A sum of squares for a compass model in a field on a triangle with a tail

Each site has a spin ½ with Pauli matrices X, Y, Z, and a string is a product of these. Enclose the lowest eigenvalue E₀ of
  (a) H = −2Y₁Y₂ − 2Z₁Z₃ − 2X₂X₃ + 3Y₃Y₄ − Y₁ − Y₂ − Y₃ − Y₄
  (b) H = 2X₁X₂ + Y₁Y₃ + Z₂Z₃ + X₃X₄ − 2Z₁ − 2Z₂ − 2Z₃ − Z₄
  (c) H = −2Z₁Z₂ − 2Y₁Y₃ − 2X₂X₃ − 2Z₃Z₄ − X₁ − X₂ − X₃ − X₄

Bounds are rounded outwards (lower ones down, upper ones up). Unless stated otherwise, percentages come from the rounded numbers as printed.

(a) Giving each term its own lowest eigenvalue, E₀ ≥ −13. The aim is to write the energy as a constant plus squares A†A, whose means cannot be negative. In A†A, two strings with real coefficients leave a cross term only if they commute, and a relative factor i reverses that. Take
  A₁ = 2 − 6X₂X₃ + 5iZ₂X₃
    A₁†A₁ = 65 − 24X₂X₃ − 60Y₂
  A₂ = 4 − 6Z₁Z₃ − 6X₂X₃ + 5iY₁Z₂X₃ + 5iZ₁X₃Y₄
    A₂†A₂ = 138 − 48Z₁Z₃ − 48X₂X₃ + 60Y₃Y₄ − 60Y₁Y₂
  A₃ = 1 + Y₃Y₄ − Y₃ − Y₄
    A₃² = 4 + 4Y₃Y₄ − 4Y₃ − 4Y₄
  A₄ = 2 − 6Z₁Z₃ − 5iX₁Z₃
    A₄†A₄ = 65 − 24Z₁Z₃ − 60Y₁
Let W = A₁†A₁ + 2A₂†A₂ + 15A₃² + A₄†A₄, and compare it with the energy term by term:
operator | coefficient in W | in 60H
Y₁Y₂ | 2·(−60) = −120 | −120
Z₁Z₃ | 2·(−48) − 24 = −120 | −120
X₂X₃ | −24 + 2·(−48) = −120 | −120
Y₃Y₄ | 2·60 + 15·4 = 180 | 180
Y₁ | −60 | −60
Y₂ | −60 | −60
Y₃ | 15·(−4) = −60 | −60
Y₄ | 15·(−4) = −60 | −60
1 | 65 + 2·138 + 15·4 + 65 = 466 | 0
So 60H = W − 466. As ⟨W⟩ ≥ 0, E₀ ≥ −233/30 ≥ −7.7667.

For an upper bound, start from the state with Y₁ = Y₂ = Y₄ = 1, Y₃ = −1. With c = cos θ and s = sin θ, U = exp(iθG/2) has U†PU = cP + i·sPG if P anticommutes with G. Apply U in turn for
  G = X₁Z₃, c₁ = 12/13, s₁ = −5/13
  G = X₂Z₃Y₄, c₂ = 12/13, s₂ = −5/13
Only products of the fixed strings have nonzero means in the starting state, so ⟨Y₁Y₂⟩ = c₁c₂ = 144/169, ⟨Z₁Z₃⟩ = −s₁ = 5/13, ⟨X₂X₃⟩ = −c₁s₂ = 60/169, ⟨Y₃Y₄⟩ = ⟨Y₃⟩ = −c₁c₂ = −144/169, ⟨Y₁⟩ = c₁ = 12/13, ⟨Y₂⟩ = c₂ = 12/13, ⟨Y₄⟩ = 1. This gives ⟨H⟩ = −2·(144/169) − 2·(5/13) − 2·(60/169) + 3·(−144/169) − 12/13 − 12/13 + 144/169 − 1 = −1307/169 ≤ −7.7337.

Hence −7.7667 ≤ E₀ ≤ −7.7337, a gap of 0.43% of the trial energy's depth below the spectrum's mean (at 0). Numerically (uncertified) E₀ ≈ −7.7446, so the lower bound has 67% of the slack. Of the unrounded lower bound's slack in the ground state, in shares rounded to add up, the squares in turn hold 40%, 20%, 0%, 40%.

(b) Term by term, E₀ ≥ −12. Take
  A₁ = 6 + 3X₁X₂ + Y₁Y₃ − 4Z₁ − iZ₂Y₃X₄
    A₁†A₁ = 63 + 36X₁X₂ + 12Y₁Y₃ − 48Z₁ − 6X₁Y₂Y₃X₄
  A₂ = 2 + X₁X₂ + 2Z₂Z₃ − 4Z₂ − iY₁Z₂X₃ + iZ₂Y₃X₄
    A₂†A₂ = 27 + 4X₁X₂ + 8Z₂Z₃ − 16Z₂ + 2X₁Y₂Y₃X₄ − 16Z₃ + 4Y₁Y₃ + 4X₃X₄
  A₃ = 2 + X₃X₄ − 2Z₄
    A₃² = 9 + 4X₃X₄ − 8Z₄
Let W = A₁†A₁ + 3A₂†A₂ + 3A₃²:
operator | in W | in 24H
X₁X₂ | 36 + 3·4 = 48 | 48
Y₁Y₃ | 12 + 3·4 = 24 | 24
Z₂Z₃ | 3·8 = 24 | 24
X₃X₄ | 3·4 + 3·4 = 24 | 24
Z₁ | −48 | −48
Z₂ | 3·(−16) = −48 | −48
Z₃ | 3·(−16) = −48 | −48
Z₄ | 3·(−8) = −24 | −24
X₁Y₂Y₃X₄ | −6 + 3·2 = 0 | 0
1 | 63 + 3·27 + 3·9 = 171 | 0
So 24H = W − 171. Thus E₀ ≥ −57/8 = −7.125.

For an upper bound, start from the state with Z₁ = Z₂ = Z₃ = Z₄ = 1. Apply U in turn for
  G = X₁Y₂, c₁ = 4/5, s₁ = 3/5
  G = X₃Y₄, c₂ = 12/13, s₂ = 5/13
  G = Y₁X₃, c₃ = 40/41, s₃ = −9/41
Then ⟨X₁X₂⟩ = −s₁c₃ = −24/41, ⟨Y₁Y₃⟩ = c₂s₃ = −108/533, ⟨Z₂Z₃⟩ = c₁c₂c₃ = 384/533, ⟨X₃X₄⟩ = −s₂ = −5/13, ⟨Z₁⟩ = c₁c₃ = 32/41, ⟨Z₂⟩ = c₁ = 4/5, ⟨Z₃⟩ = c₂c₃ = 480/533, ⟨Z₄⟩ = c₂ = 12/13. This gives ⟨H⟩ = 2·(−24/41) − 108/533 + 384/533 − 5/13 − 2·(32/41) − 2·(4/5) − 2·(480/533) − 12/13 ≤ −6.9227.

Hence −7.125 ≤ E₀ ≤ −6.9227, a gap of 2.9% of the trial energy's depth below the spectrum's mean (at 0). Numerically E₀ ≈ −6.9558, so the lower bound has 84% of the slack. The squares hold 47%, 46%, 7%.

(c) Term by term, E₀ ≥ −12. Take
  A₁ = 6 − 2Y₁Y₃ − 3X₂X₃ − 3Z₃Z₄ − 2X₃ − 2iZ₁Y₂
    A₁†A₁ = 66 − 24Y₁Y₃ − 36X₂X₃ − 36Z₃Z₄ − 24X₃ − 8X₁Y₂Y₃ + 12X₂ − 12Z₁Z₂X₃
  A₂ = 4 − 2Z₁Z₂ − 2Y₁Y₃ − 3X₁
    A₂² = 33 − 16Z₁Z₂ − 16Y₁Y₃ − 24X₁
  A₃ = 8 − 6Z₁Z₂ − 6X₂ + 3iZ₁Y₂X₃ − 2iX₁Z₂Y₃
    A₃†A₃ = 149 − 96Z₁Z₂ − 96X₂ − 36X₂X₃ − 24Y₁Y₃ + 36Z₁Z₂X₃ + 24X₁Y₂Y₃
  A₄ = 2 − Z₃Z₄ − 2X₄
    A₄² = 9 − 4Z₃Z₄ − 8X₄
Let W = 3A₁†A₁ + 3A₂² + A₃†A₃ + 9A₄²:
operator | in W | in 72H
Z₁Z₂ | 3·(−16) − 96 = −144 | −144
Y₁Y₃ | 3·(−24) + 3·(−16) − 24 = −144 | −144
X₂X₃ | 3·(−36) − 36 = −144 | −144
Z₃Z₄ | 3·(−36) + 9·(−4) = −144 | −144
X₁ | 3·(−24) = −72 | −72
X₂ | 3·12 − 96 = −60 | −72
X₃ | 3·(−24) = −72 | −72
X₄ | 9·(−8) = −72 | −72
X₁Y₂Y₃ | 3·(−8) + 24 = 0 | 0
Z₁Z₂X₃ | 3·(−12) + 36 = 0 | 0
1 | 3·66 + 3·33 + 149 + 9·9 = 527 | 0
So 72H = W − 527 − 12X₂. As ⟨W⟩ ≥ 0 and no string's mean exceeds 1 in size, E₀ ≥ (−527 − 12)/72 = −539/72 ≥ −7.4862.

For an upper bound, start from the state with X₁ = X₂ = X₃ = X₄ = 1. Apply U in turn for
  G = Z₁Y₂, c₁ = 15/17, s₁ = 8/17
  G = Z₃Y₄, c₂ = 15/17, s₂ = 8/17
  G = Y₁Z₃, c₃ = 12/13, s₃ = −5/13
Then ⟨Z₁Z₂⟩ = s₁c₃ = 96/221, ⟨Y₁Y₃⟩ = −c₂s₃ = 75/221, ⟨X₂X₃⟩ = c₁c₂c₃ = 2700/3757, ⟨Z₃Z₄⟩ = s₂ = 8/17, ⟨X₁⟩ = c₁c₃ = 180/221, ⟨X₂⟩ = c₁ = 15/17, ⟨X₃⟩ = c₂c₃ = 180/221, ⟨X₄⟩ = c₂ = 15/17. This gives ⟨H⟩ = −2·(96/221) − 2·(75/221) − 2·(2700/3757) − 2·(8/17) − 180/221 − 15/17 − 180/221 − 15/17 ≤ −7.3196.

Hence −7.4862 ≤ E₀ ≤ −7.3196, a gap of 2.3% of the trial energy's depth below the spectrum's mean (at 0). Numerically E₀ ≈ −7.3707, so the lower bound has 69% of the slack. The squares hold 38%, 20%, 11%, 15%, and the leftover terms 16%.